Quantum bond vibrations in an acyclic C₁₀H₁₂ skeleton

In a Su–Schrieffer–Heeger model without Coulomb terms, 10 π electrons in all, each of spin ½, move on 10 carbon atoms, bonded along 1–2–3–4–5–6–7–8–9, 3–10. The one-electron matrix h has −t on each of the 9 bonds, and each t is the coordinate of its own untruncated oscillator, with the potential (t − 1)²/κ and the quantum ω. In units of an unstrained bond's hopping, κ = 0.8 and ω = 0.05. Enclose the ground energy E, counted from the free oscillators' zero-point energy.

Bounds are rounded outwards (lower ones down, upper ones up), and both terms of a bond's energy are rounded so as to lower it. The tables' gaps come from the printed numbers.

At t = 1, det(x + h) = x¹⁰ − 9x⁸ + 27x⁶ − 31x⁴ + 12x² − 1. The occupied Hückel levels are −2.007, −1.707, −1.190, −0.729, −0.337, which before rounding give −11.938. A Lewis structure that doubles 1–2, 3–10, 4–5, 6–7, 8–9, at t = 1.8, gives E ≤ −5·2.8 = −14.

At any geometry the electrons' energy is at least −tr|X|, with X = h − μ, and tr|X| ≤ tr(A + XA⁻¹X)/2 for every matrix A > 0. That is quadratic in the t's, so H lies above a set of softened harmonic oscillators. For μ = 0 and a diagonal A, each atom adds −A/2. A bond gains −ct², with c the mean of 1/A on its two atoms, and its ground energy is −c/(1 − κc) + (ω/2)(√(1 − κc) − 1).
A = 2.1, as in McClelland's bound, gives E ≥ −10·1.05 − 9(0.7693 + 0.0054) = −17.4723. Better, take A = 1.7 on the three atoms with one bond, 2.2 on the six atoms with two bonds and 2.7 on the one atom with three bonds:
two bonds of type 1–2: c = 195/374, 1 − κc = 109/187, energy −0.8945 − 0.006
one bond of type 1–3: c = 220/459, 1 − κc = 283/459, energy −0.7774 − 0.0054
four bonds of type 2–2: c = 5/11, 1 − κc = 7/11, energy −0.7143 − 0.0051
two bonds of type 2–3: c = 245/594, 1 − κc = 199/297, energy −0.6156 − 0.0046
So E ≥ −(3·1.7 + 6·2.2 + 1·2.7)/2 − 2·0.9005 − 1·0.7828 − 4·0.7194 − 2·0.6202 = −17.2018.

From above, relaxing the bonds to t = 1 + κp, with p the bond order, moves the levels to −2.96, −2.57, −1.91, −1.33, −0.76, at an elastic cost of 3.608. From the unrounded levels, that determinant gives E ≤ −15.448, and mixing in states with one phonon and one electron–hole pair gives E ≤ −15.461 (10 ms). The unrounded levels' HOMO–LUMO gap goes from 0.673 to 1.525. The tables give upper minus lower bound relative to the upper bound's gain over Hückel, here 3.523. The choice A = |X|, with μ at the Fermi level, makes the inequality exact at one geometry. At the relaxed one its diagonal is 1.66, 2.06, 2.35, 1.91, 1.99, 1.97, 1.93, 2.10, 1.60, 1.48. The first two rows are worked above, and each later bound is a separate certificate with a full matrix A.
A | E ≥ | gap
a number | −17.4723 | 57%
by number of bonds | −17.2018 | 49%
|X| with every t ≈ 1.53 | −16.969 | 43%
|X| at the relaxed geometry | −15.518 | 1.6%
optimized (4 ms) | −15.518 | 1.6%

At the relaxed geometry the comparison potential touches the true one and is convex, so for classical nuclei that geometry is the global minimum (to 10⁻⁶ in energy). The optimized A leaves frequencies of 0.55, 0.58, 0.61, 0.67, 0.69, 0.76, 0.78, 0.81, 0.82 times ω. Against the determinant it loses 0.070, 0.45% of that in the potential's minimum and 99.55% in zero-point energy, while the phonon admixture gains 0.013. Uncertified:
bonds | Hückel p | relaxed t | mean t in the lower bound
1–2 | 0.91 | 1.76 | 1.75
2–3 | 0.40 | 1.26 | 1.26
3–4 | 0.45 | 1.29 | 1.29
3–10 | 0.79 | 1.70 | 1.69
4–5 | 0.77 | 1.68 | 1.68
5–6 | 0.52 | 1.33 | 1.33
6–7 | 0.76 | 1.68 | 1.67
7–8 | 0.49 | 1.31 | 1.31
8–9 | 0.86 | 1.74 | 1.73

one change | range of relaxed t | E ≥, relaxed A | E ≥, optimized A | E ≤ | gap
ω = 0.03 | as above | −15.491 | −15.491 | −15.456 | 0.99%
ω = 0.3 | as above | −15.863 | −15.853 | −15.517 | 9.4%
ω = 0.5 | as above | −16.139 | −16.110 | −15.556 | 15%
ω = 1 | as above | −16.829 | −16.724 | −15.637 | 29%
κ = 0.1 | 1.04 to 1.09 | −12.3775 | −12.3774 | −12.3675 | 2.3%
κ = 0.2 | 1.08 to 1.18 | −12.820 | −12.820 | −12.800 | 2.3%
κ = 0.3 | 1.11 to 1.28 | −13.264 | −13.264 | −13.236 | 2.2%
κ = 1.2 | 1.35 to 2.15 | −17.361 | −17.361 | −17.288 | 1.4%
κ = 1.5 | 1.40 to 2.44 | −18.763 | −18.762 | −18.681 | 1.2%